Two proposed lower bounds for masses 9, 1 and 4 and charges −1, −1/2 and 12

In the 3D continuum (ħ = 1), three particles with masses 9, 1 and 4 and charges −1, −1/2 and 12 have
H = p₁²/18 + p₂²/2 + p₃²/8 + 1/(2r₁₂) − 12/r₁₃ − 6/r₂₃.
E is the bottom of the spectrum at zero total momentum.
Test these claims.
(a) With reduced masses 36/13 and 0.8, the cross term p₁·p₂ vanishes for s orbitals and the repulsion is positive, so E ≥ −2592/13 − 14.4.
(b) p₃² = (p₁ + p₂)² ≤ 2p₁² + 2p₂² decouples the particles, with masses 18/11 and 2/3. Dropping the repulsion, E ≥ −(18/11)·12²/2 − (2/3)·6²/2.

Final and intermediate bounds are rounded outwards (lower ones down, upper ones up) unless marked otherwise, with their coefficients rounded in the safe direction and the masses around a fixed centre up. The gap comes from the printed bounds.

1. A trial state. Any state's mean energy bounds E from above. Put r₁₂ = x + y, r₁₃ = x + z, r₂₃ = y + z, with volume r₁₂r₁₃r₂₃ dx dy dz. For the weight exp(−αx − βy − γz), let Π = αβγ. In units of 1/Π³, the overlap (the integral of 1) is 2(α + β + γ)(αβ + αγ + βγ) − 4Π, and the integral of 1/r₁₂ is 2α²β² + (α + β + γ)Π. By parts, ψ = e^(−F) has ⟨p²⟩ = ⟨∇²F⟩/2. Take ψ = exp(−r₁₂/2 − 13r₁₃/2 − r₂₃/2).
ψ² has (α, β, γ) = (14, 2, 14), Π = 392 and overlap 2·30·252 − 4·392 = 13552. 1/r₁₂ gives 2·28² + 11760 = 13328, 1/r₁₃ gives 2·196² + 11760 = 88592 and 1/r₂₃ gives 2·28² + 11760 = 13328.
Then p₁² gives (1/2)·13328 + (13/2)·88592 = 582512, p₂² gives (1/2)·13328 + (1/2)·13328 = 13328 and p₃² gives (13/2)·88592 + (1/2)·13328 = 582512. The kinetic energy is (1/18)·582512 + (1/2)·13328 + (1/8)·582512 = 1006558/9 and the net attraction is −(1/2)·13328 + 12·88592 + 6·13328 = 1136408.
Multiplying the exponents by λ gives ⟨H⟩ ≤ 8.252641λ² − 83.85537λ. At λ ≈ 5.081, E ≤ −83.85537²/(4·8.252641) ≤ −213.014.

2. A bound that holds. Since p₃² = (p₁ + p₂)² = 0.7p₁² − 7p₂²/3 + (10/3)(0.3p₁ + p₂)², the kinetic energy is at least that of masses 3.50 and 2.4 around a fixed centre. Without 1/(2r₁₂) the ground state is exp(−42r₁₃ − 14.4r₂₃), at −252 − 43.2 = −295.2, and the next level is 32.4 higher. The bare ground state has ⟨r₁₂⟩ = 3/84 + 3/28.8 − (3·42² + 7·42·14.4 + 3·14.4²)/(2·56.4³) ≤ 0.1116, so by Cauchy–Schwarz 1/(2r₁₂) is at least (1/2)/0.1116 times its projector. That lifts this one state and leaves the next level where it is.
E ≥ −295.2 + min((1/2)/0.1116, 32.4) ≥ −290.720.

3. The claims.
(a) comes to about −213.785, which the bounds here don't decide. The argument fails. The term (1/4)p₁·p₂ takes both signs, and a correlated state can make it negative.
(b) comes to −129.819 (rounded down), and is false: the trial state lies at least 83.195 below it. That raises the kinetic energy, where a lower bound has to lower it.

Result: −290.720 ≤ E ≤ −213.014. The gap is 36.5% of the trial state's total binding, 213.014.